Contact forces on a line: energy bounds for AAAABBB with masses 3 : 1

Particles on a continuous line, at zero total momentum, have H = Σpᵢ²/2mᵢ − Σgᵢⱼ δ(xᵢ − xⱼ), with ħ = 1, masses m_A = 3 and m_B = 1, and couplings g_AA = −1, g_AB = 3 and g_BB = 1. Like particles are bosons. Bound the bottom E of the spectrum of AAAABBB, and test its stability.

Bounds given as decimals are rounded outwards (lower ones down, upper ones up), and decimal values of ε down. Percentages come from the printed numbers.

Pairs. If the kinetic energy is shared out as Σaᵢⱼpᵢⱼ², with pᵢⱼ conjugate to xᵢ − xⱼ, each attractive pair contributes at least −g²/4a. With μ the reduced mass, the naive a = 1/(12μ) drops the pairs' overall motion, and Hall and Post's a = (mᵢ + mⱼ)/(2μΣm) does not. Their optimized version also mixes spectators' momenta into each pᵢⱼ (particles are numbered alphabetically). Percentages are gaps to the best upper bound, relative to its size.
The attractive pairs AB and BB get a = (1/9, 1/6) and E ≥ 12 × (−81/4) + 3 × (−3/2) = −495/2 (302%), or a = (8/45, 2/15) and E ≥ 12 × (−405/32) + 3 × (−15/8) = −315/2 (156%). With p₁₅ = (p₁ − p₅)/2 + (11/214)(p₂ + p₃ + p₄) + (51/428)(p₆ + p₇) and p₅₆ = (p₅ − p₆)/2, the shares can be a = (0.27605, 0.10225), rounded down, and E ≥ −105.15 (71%).

Orderings. Cut space into the orderings of the particles, and split each contact's g into shares y and y′ for the two orderings that meet there. In one ordering, give the particles numbers u that step up by y from left to right. Completing the squares |∂ᵢΨ + 2mᵢuᵢΨ|², with Σmu shifted to 0, absorbs those shares and leaves the energy ε = −2[Σmu² − (Σmu)²/Σm], so E ≥ min ε. One choice is y = g/2. Another is Barta's, 2mᵢuᵢ = −∂ᵢ ln ψ for ψ = exp(−Σκᵢⱼ|xᵢ − xⱼ|) with κ = μg, and then ε is ψ's local energy. Mirror images are counted together.
Here κ = −3/2 (AA), 9/4 (AB) and 1/2 (BB).
ordering | ε for y = g/2 | 2mu from ψ | its ε
AAAABBB | −16 | −9/4, −21/4, −33/4, −45/4, 8, 9, 10 | −1283/8
AAABABB | −1147/15 | −9/4, −21/4, −33/4, 7/2, −27/4, 9, 10 | −121
AAABBAB | −1048/15 | −9/4, −21/4, −33/4, 7/2, 9/2, −9/4, 10 | −671/8
AAABBBA | −61 | −9/4, −21/4, −33/4, 7/2, 9/2, 11/2, 9/4 | −49
AABAABB | −982/15 | −9/4, −21/4, −1, −15/4, −27/4, 9, 10 | −851/8
AABABAB | −969/5 | −9/4, −21/4, −1, −15/4, 9/2, −9/4, 10 | −277/4
AABABBA | −2698/15 | −9/4, −21/4, −1, −15/4, 9/2, 11/2, 9/4 | −275/8
AABBAAB | −1048/15 | −9/4, −21/4, −1, 0, 3/4, −9/4, 10 | −455/8
AABBABA | −533/3 | −9/4, −21/4, −1, 0, 3/4, 11/2, 9/4 | −22
AABBBAA | −76 | −9/4, −21/4, −1, 0, 1, 21/4, 9/4 | −95/8
ABAAABB | −221/5 | −9/4, −11/2, −3/4, −15/4, −27/4, 9, 10 | −233/2
ABAABAB | −1972/15 | −9/4, −11/2, −3/4, −15/4, 9/2, −9/4, 10 | −635/8
ABAABBA | −1807/15 | −9/4, −11/2, −3/4, −15/4, 9/2, 11/2, 9/4 | −89/2
ABABAAB | −2533/15 | −9/4, −11/2, −3/4, 0, 3/4, −9/4, 10 | −67
ABABABA | −306 | −9/4, −11/2, −3/4, 0, 3/4, 11/2, 9/4 | −257/8
ABBAAAB | −254/5 | −9/4, −11/2, −9/2, 15/4, 3/4, −9/4, 10 | −635/8
BAAAABB | −38/3 | −10, 9/4, −3/4, −15/4, −27/4, 9, 10 | −1211/8
BAAABAB | −883/15 | −10, 9/4, −3/4, −15/4, 9/2, −9/4, 10 | −457/4
BAABAAB | −64 | −10, 9/4, −3/4, 0, 3/4, −9/4, 10 | −815/8
Halving is limited by ABABABA, where u = (0, 3/2, 3, 9/2, 6, 15/2, 9) and E ≥ −2[1827/4 − (135/2)²/15] = −306 (396%). Barta's choice is limited by AAAABBB, and gives E ≥ −1283/8 (160%).

Best shares. Maximizing min ε, with y + y′ ≥ g at each contact, is a convex problem, whose solution is rounded here. The last column compares its multipliers with the orderings' probabilities in the best one-term trial state, each rounded so that they add up to 1.
ordering | y | ε | probability
AAAABBB | −0.44, −0.5, −0.5, 3.75, 0.5, 0.5 | −67.29 | 0.045 / 0.021
AAABABB | −0.5, −0.5, 2.1, −0.75, 3.29, 0.5 | −67.51 | 0.054 / 0.033
AAABBAB | −0.5, −0.5, 2.41, 0.5, −0.29, 2.96 | −67.38 | 0.053 / 0.043
AAABBBA | −0.5, −0.5, 2.68, 0.5, 0.5, 0.04 | −67.54 | 0.035 / 0.049
AABAABB | −0.5, 0.62, 0.9, −0.5, 3.62, 0.5 | −67.47 | 0.060 / 0.044
AABABAB | −0.5, 0.77, 0.59, 1.78, −0.62, 3.2 | −67.92 | 0.060 / 0.059
AABABBA | −0.5, 0.94, 0.32, 2.13, 0.5, −0.2 | −67.25 | 0.041 / 0.066
AABBAAB | −0.5, 1.04, 0.5, 1.22, −0.5, 3.42 | −67.15 | 0.057 / 0.063
AABBABA | −0.5, 1.18, 0.5, 0.87, 1.61, −0.42 | −67.46 | 0.040 / 0.071
AABBBAA | −0.5, 1.39, 0.5, 0.5, 1.39, −0.5 | −67.06 | 0.017 / 0.030
ABAAABB | −0.73, 2.38, −0.5, −0.5, 3.77, 0.5 | −67.43 | 0.065 / 0.051
ABAABAB | −0.73, 2.23, −0.5, 2.07, −0.77, 3.29 | −67.17 | 0.068 / 0.069
ABAABBA | −0.63, 2.06, −0.5, 2.42, 0.5, −0.29 | −67.46 | 0.048 / 0.077
ABABAAB | −0.63, 1.96, 0.38, 0.93, −0.5, 3.56 | −67.47 | 0.066 / 0.074
ABABABA | −0.56, 1.82, 0.58, 0.58, 1.82, −0.56 | −67.71 | 0.024 / 0.041
ABBAAAB | −0.31, 0.5, 2.62, −0.5, −0.5, 3.63 | −67.61 | 0.063 / 0.069
BAAAABB | 3.73, −0.5, −0.5, −0.5, 3.81, 0.5 | −67.57 | 0.077 / 0.046
BAAABAB | 3.73, −0.5, −0.5, 2.25, −0.81, 3.31 | −67.26 | 0.084 / 0.061
BAABAAB | 3.63, −0.5, 0.75, 0.75, −0.5, 3.63 | −67.72 | 0.043 / 0.033
So E ≥ −67.92, and with six decimals in y, E ≥ −67.45 (9.4%, 0.2 s).

Upper bounds. The state exp(−Σ c × gap between neighbours) is continuous if each rate c depends only on the two groups that the gap separates, and an ordering then has weight Π1/c, as does its mirror image.
Barta's ψ has c = 9/4 (A|AAABBB), 10 (B|AAAABB), 15/2 (AA|AABBB), 31/4 (AB|AAABB), 19 (BB|AAAAB), 63/4 (AAA|ABBB), 17/2 (AAB|AABB), 49/4 (ABB|AAAB) and 27 (BBB|AAAA), and the weighted mean of its ε gives E ≤ −43.05. Rates (7.3, 8.2, 14, 12, 16, 19, 14, 15, 23) give −60.08, and a sum of six such terms gives −61.64 (5.3 s).

Result. The same method bounds the fragments, whose energies are the break-up thresholds. For the whole cluster, −67.45 ≤ E ≤ −61.64. The thresholds obey E(AAABBB) ≥ −49.79, E(AAAABB) ≥ −36.82, E(AABBB) + E(AA) ≥ −31.83 and E(AAABB) + E(AB) ≥ −30.99, and the rest are no lower than the last, so AAAABBB is stable by at least 11.